Rydberg blockade on a 12-site patch of the kagome lattice, at detuning Δ = 1

12 atoms sit on a triangular grid of spacing 1 (dots are empty):
   .   1   .
 2   3   4   5
   6   .   7
 8   9  10  11
   .  12   .
A radius of 1.9 blockades 30 pairs. No such pair may be doubly excited. In units of half the Rabi frequency, H = −Σ σˣᵢ − Δk on the allowed configurations, where k counts excited atoms and Δ = 1. Bound the lowest energy E₀.

Bounds, including those on Hψ/ψ, ⟨k⟩ and the cliques' levels, are rounded outwards (lower ones down, upper ones up). Widths come from the printed bounds.

Keeping the blockade only inside the cliques {1,4,5}, {2,3,6}, {7,10,11}, {8,9,12} enlarges the space, which can only lower the energy. Each clique is then a superatom whose drive grows as √size, with lowest level −(1 + √(1 + 4×3))/2 > −2.303, so E₀ ≥ −4×2.303 = −9.212.

Off-diagonal elements are ≤ 0, so E₀ ≥ min Hψ/ψ for any ψ > 0 (Barta). The N(k) configurations with k excitations leave at most F(k) atoms free to be excited. Take ψ = 0.77ᵏ. Then Hψ/ψ (last column) is lowest for an excited set that leaves the most free:
k | N | such a set | its free atoms | F | −k/0.77 − k − 0.77F ≥
0 | 1 | {} | {1…12} | 12 | −9.24
1 | 12 | {1} | {6…12} | 7 | −7.69
2 | 36 | {1,6} | {7,11,12} | 3 | −6.91
3 | 26 | {1,6,7} | {12} | 1 | −7.67
4 | 3 | {1,6,7,12} | {} | 0 | −9.2
So this ψ gives E₀ ≥ −9.24. From above, ψ = 0.75ᵏ weights the rows by N×0.5625ᵏ ≈ 1, 6.75, 11.4, 4.63, 0.300. The unrounded weights give ⟨k⟩ ≥ 1.853, so E₀ ≤ −(1 + 2/0.75)⟨k⟩ ≤ −6.79.

Now let ψ be any function of k. Barta gives E₀ ≥ −7.52 if every ratio r(k) = ψ(k+1)/ψ(k) has F(k)r(k) ≤ 7.52 − k − k/r(k−1). Rounding each down:
  r(0) = 7.52/12 → 0.626
  r(1) = (7.52 − 1 − 1/0.626)/7 → 0.703
  r(2) = (7.52 − 2 − 2/0.703)/3 → 0.891
  r(3) = (7.52 − 3 − 3/0.891)/1 → 1.152
and finally 7.52 − 4 − 4/1.152 ≈ 0.048 ≥ 0. This is a tridiagonal eigenproblem with squared off-diagonals (k+1)F(k) = 12, 14, 9, 4. Rayleigh's upper bound replaces F(k) by its mean (k+1)N(k+1)/N(k), giving 12, 2²×36/12 ≈ 12.0, 3²×26/36 ≈ 6.50, 4²×3/26 ≈ 1.85.

Barta's and Rayleigh's bounds, each optimized separately, with parameters counted after symmetry and widths relative to the 3.0251 that driving provably gains below −4:
  ψ(k), from the two tridiagonal eigenvalues (4 parameters): [−7.5138, −6.8907], 21%
  a factor per excited atom (2 parameters): [−9.2112, −6.8254], 79%
  × a function of k (5 parameters): [−7.5138, −6.9054], 20%
  × a factor per free atom (7 parameters): [−7.2207, −6.9992], 7.3%
  × pair factors at distance 2 in the blockade graph (10 parameters): [−7.0403, −7.0249], 0.51%
  eigenvector (all 78 configurations): [−7.0252, −7.0251]

Elsewhere ψ(k) gives [−2.42, −2.34] at Δ = −4, [−5.70, −5.28] at Δ = 0, [−10.11, −9.33] at Δ = 2 and [−80.21, −80.09] at Δ = 20. For large Δ the ends approach −4Δ − 4/Δ and −4Δ − 1.85/Δ.